Effective mass along ∇y from the ground state's density, in a base-centred orthorhombic lattice with space group Cmc2₁

In the infinite continuum, H = −∇² + (∇²√ρ)/√ρ has ground state √ρ, where

ρ = 1 − 0.3 C₁ + 0.6 C₂ + 0.5 C₃
C₁ = cos x cos y
C₂ = cos x sin y sin z
C₃ = sin 2y cos z

The coordinates are the phases of the reciprocal basis vectors, in which ∇² = ∂x² + 1.5∂y² + 2∂z². For small k along ∇y the lowest band is φ|k|². Bound φ = m/m*, which is also a mean-field condensate's superfluid fraction at this density.

Bounds are rounded outwards (lower ones down, upper ones up). Percentages come from the printed numbers.

For periodic u, the state √ρ exp(iκ(y + u)) has energy κ²J, where J = ⟨ρ|∇(y + u)|²⟩ is a mean over the cell. The best u is exact to order κ², so φ = min J/1.5. Subdividing the cell proves 0.13 ≤ ρ ≤ 1.87, so φ ≥ 0.13. By Cauchy–Schwarz, any conserved current also gives a lower bound. A uniform one gives φ ≥ 1/⟨1/ρ⟩ ≥ 0.83, and straight streamlines (Leggett) the mean of each line's harmonic mean, φ ≥ 0.84. At fixed y, ρ averages to 1, so no u(y) improves on φ ≤ 1.

Any u has a residual r = ∇·ρ∇(y + u), and correcting it would lower J by exactly ⟨r (−∇·ρ∇)⁻¹ r⟩. Replacing ρ there by its extremes puts the minimum between J − R/0.13 and J − R/1.87, where R = ⟨r (−∇²)⁻¹ r⟩. These 17 waves are needed, with −∇²f = tf:

wave | t | mean square
f₁ = cos x sin y | 2.5 | 1/4
f₂ = cos x cos y sin z | 4.5 | 1/8
f₃ = cos 2y cos z | 8 | 1/4
f₄ = sin z | 2 | 1/2
f₅ = cos x cos y cos z | 4.5 | 1/8
f₆ = cos 2x sin z | 6 | 1/4
f₇ = sin 2y | 6 | 1/2
f₈ = cos 2y sin z | 8 | 1/4
f₉ = cos 2x sin 2y | 10 | 1/4
f₁₀ = cos x sin y sin 2z | 10.5 | 1/8
f₁₁ = cos 2x cos 2y sin z | 12 | 1/8
f₁₂ = sin 2y cos 2z | 14 | 1/4
f₁₃ = cos x cos 3y cos z | 16.5 | 1/8
f₁₄ = cos 2x sin 2y cos 2z | 18 | 1/8
f₁₅ = cos x sin 3y sin 2z | 22.5 | 1/8
f₁₆ = sin 4y | 24 | 1/2
f₁₇ = sin 4y cos 2z | 32 | 1/4

∇y·∇C₁ = −1.5 f₁, ∇y·∇C₂ = 1.5 f₂ and ∇y·∇C₃ = 3 f₃. So u = 0 has r = 0.45 f₁ + 0.9 f₂ + 1.5 f₃ and R = 0.45²×(1/4)/2.5 + 0.9²×(1/8)/4.5 + 1.5²×(1/4)/8 ≈ 0.1131, giving 0.420 ≤ φ ≤ 0.960, which gains nothing from below. Next vary u in f₁, f₂ and f₃.

−∇·(C₁∇f₁) = (3/4) f₇ + (5/4) f₉
−∇·(C₂∇f₁) = (1/2) f₆ − (3/4) f₈ − (5/4) f₁₁
−∇·(C₃∇f₁) = −(1/4) f₅ − (11/4) f₁₃
−∇·(C₁∇f₂) = (1/2) f₄ + f₆ + (5/4) f₈ + (7/4) f₁₁
−∇·(C₂∇f₂) = (3/8) f₇ + (5/8) f₉ − (7/8) f₁₂ − (9/8) f₁₄
−∇·(C₃∇f₂) = (7/8) f₁₀ + (19/8) f₁₅
−∇·(C₁∇f₃) = (5/2) f₅ + (11/2) f₁₃
−∇·(C₂∇f₃) = −(7/4) f₁₀ + (13/4) f₁₅
−∇·(C₃∇f₃) = 3 f₁₆ + 4 f₁₇

With coefficients c₁, c₂ and c₃, J = 1.5 − 0.225 c₁ − 0.225 c₂ − 0.75 c₃ + 0.625 c₁² + 0.5625 c₂² + 2 c₃². Near its minimum, u = 0.18 f₁ + 0.2 f₂ + 0.19 f₃ has J ≈ 1.3870 and
r = −0.02 f₃ + 0.03 f₄ + 0.165 f₅ + 0.006 f₆ − 0.0045 f₇ + 0.156 f₈ − 0.0075 f₉ + 0.112 f₁₀ + 0.24 f₁₁ + 0.105 f₁₂ + 0.561 f₁₃ + 0.135 f₁₄ − 0.608 f₁₅ − 0.285 f₁₆ − 0.38 f₁₇.
Then R ≈ 0.0101 (its largest parts being 24% from f₁₃, 20% from f₁₅ and 17% from f₁₆), so 0.872 ≤ φ ≤ 0.922. The best u has the symmetry of ∇y·∇ρ, and all such waves up to a cutoff give:

symmetrized waves in u | J/1.5 ≤ | φ ≥ | φ ≤ | width/(1 − φ) | time
10 with t ≤ 8 | 0.924 | 0.879 | 0.921 | 50% | 1 ms
23 with t ≤ 16.5 | 0.921 | 0.891 | 0.919 | 33% | 1 ms
52 with t ≤ 28 | 0.918 | 0.906 | 0.918 | 14% | 1 ms
115 with t ≤ 48.5 | 0.9164 | 0.9138 | 0.9162 | 2.9% | 6 ms
254 with t ≤ 84.5 | 0.91592 | 0.91554 | 0.91590 | 0.43% | 10 ms
497 with t ≤ 132.5 | 0.915853 | 0.915788 | 0.915849 | 0.072% | 31 ms

So 1.091883 ≤ m*/m ≤ 1.091956. The table's percentages take 1 − φ as 0.084151. Second order in ρ − 1 gives 1 − 0.1131/1.5, which is provably too high, by about 10% of 1 − φ. Along ∇x, φ lies in [0.9798, 0.9799], so that direction is lighter. Along ∇z, φ lies in [0.9608, 0.9609], so that direction is lighter.

Changing the modulation gives:

ρ | second order | certified φ
1 − 0.15 C₁ + 0.3 C₂ + 0.25 C₃ | 0.9812 | [0.9807, 0.9808]
1 + 0.6 C₂ + 0.5 C₃ | 0.9381 | [0.9337, 0.9338]
1 − 0.3 C₁ + 0.5 C₃ | 0.9396 | [0.9346, 0.9347]
1 − 0.3 C₁ + 0.6 C₂ | 0.9715 | [0.9700, 0.9701]